Density-matrix conditions for the anion of [10]annulene in the Hubbard model

The neutral parent is C₁₀H₁₀, with the SMILES C1=CC=CC=CC=CC=C1. Its 10 carbons, numbered in that order, have one π orbital each, and the 10 bonds are 1–2–…–10 and 1–10. The Hamiltonian is H = −t Σ hᵢⱼ + U Σ nᵢ↑nᵢ↓, where hᵢⱼ = Σσ (c†ᵢσ cⱼσ + h.c.) hops along a bond. Here t = 1 and U = 1, so energies are in units of t.

We bound E₀, the lowest energy of this finite lattice model with 11 π electrons and any spin, by minimizing ⟨H⟩ under conditions that every two-electron density matrix obeys. The dual solutions are verified in interval arithmetic.

Bounds are rounded outwards (lower ones down, upper ones up). Gaps, gains and their percentages come from the printed numbers.

The Hückel levels are ±2, ±1.618 (twice) and ±0.618 (twice), so 11 free electrons leave an open shell, with one in the two orbitals at 0.618. The best determinant found gives E₀ ≤ −9.3340 and a Lanczos vector of spin 1/2 over 52,920 determinants gives E₀ ≤ −9.4910, a correlation energy of 0.1570.

Averaged over spin rotations and the 20 permutations of the atoms that preserve H, the one- and two-electron density matrices have 177 distinct entries, which fix ⟨H⟩ and are tied by ⟨Σnᵢ⟩ = 11 and ⟨c†c(Σnᵢ − 11)⟩ = 0. Condition D asks for ⟨A†A⟩ ≥ 0 for every combination A of products cc, which gives blocks of 55 singlet and 45 triplet pairs. Alone, it lets all 55 electron pairs take the ground state of two electrons with the one-body terms divided by 10. That energy is at least −0.3832 for a singlet and −0.3619 for a triplet, so E₀ ≥ 55×(−0.3832) = −21.0760. This puts 9.38 electrons in one orbital.

Q does the same for c†c†, and G for c†c less a constant, with 100 charge and 100 spin operators. T1 and T2 ask for ⟨A†A + AA†⟩ ≥ 0 with A made of ccc or of c†cc, in which three-electron terms cancel; T2 has 1000 spin-½ and 450 spin-3/2 operators. Symmetry splits the blocks further.

conditions | largest block | seconds | E₀ ≥ | gap/correlation energy
DQ | 18 | 0.4 | −10.089 | 381%
DG | 26 | 1.1 | −9.640 | 95%
DQG | 26 | 1.3 | −9.5709 | 51%
DQG + T1 | 83 | 5.4 | −9.5422 | 33%
DQG + T2 terms within a bond | 26 | 1.2 | −9.5709 | 51%
DQG + T2 terms on any two atoms | 72 | 1.9 | −9.5709 | 51%
DQG + T1 + T2 | 252 | 51 | −9.5172 | 17%
DQG at Sᶻ = ½, without the spin average | 52 | 10 | −9.5525 | 39%

The optima found violate the missing conditions by these lowest eigenvalues, for A with a unit vector of coefficients over distinct products of spin orbitals.

optimum | Q (singlet, triplet) | G (charge, spin) | T1 (spin ½, 3/2) | T2 (spin ½, 3/2)
D | −4.1, −4.1 | −11, −42 | −4.4, −4.4 | −42, −42
DQ | imposed | −0.14, −0.14 | −0.034, −0.016 | −0.19, −0.15
DG | −0.038, −0.019 | imposed | −0.033, −0.024 | −0.047, −0.025
DQG | imposed | imposed | −0.0087, −0.0042 | −0.0077, −0.0051
DQG + T1 | imposed | imposed | imposed | −0.0034, −0.0028

A most violated T2 operator at the DQG optimum has 1%, 37% and 62% of its weight on one, two and three atoms. Of the 0.0537 that T1 and T2 gain together, T1 alone brings 53% and T2 within bonds 0%. Taking one block out of DQG lowers its unrounded bound by 0.152 for G's spin block, 0.051 for D's singlets, 0.024 for Q's singlets, 0.019 for G's charge block and 0.012 for Q's triplets, and by under 0.001 for D's triplets. Some of the uncertified optimal moments compare with the symmetry-averaged trial state's as follows.

moment | DQ | DQG | all five | trial state
⟨n₁↑n₁↓⟩ | 0.182 | 0.252 | 0.262 | 0.267
⟨h₁₂⟩ | 1.191 | 1.209 | 1.214 | 1.216
⟨S₁·S₂⟩ | −0.327 | −0.182 | −0.174 | −0.171
natural occupation 5 | 1.968 | 1.974 | 1.982 | 1.984
natural occupation 6 | 0.532 | 0.527 | 0.518 | 0.512
natural occupation 7 | 0.532 | 0.527 | 0.518 | 0.512

As U varies, the first three rungs give these lower bounds.

U | best determinant | trial spin | E₀ ≤ | DQ | DG | DQG | last gap/correlation energy
−4 | −25.336 | 1/2 | −26.853 | −148.926 | −28.332 | −28.114 | 83%
1 | −9.3340 | 1/2 | −9.4910 | −10.089 | −9.640 | −9.5709 | 51%
2 | −6.366 | 1/2 | −6.982 | −8.448 | −7.451 | −7.256 | 44%
4 | −1.336 | 1/2 | −2.853 | −5.731 | −4.090 | −3.611 | 50%
8 | 4.584 | 1/2 | 3.197 | −1.078 | 0.424 | 1.776 | 102%
16 | 13.520 | 1/2 | 12.541 | 7.397 | 6.571 | 10.585 | 200%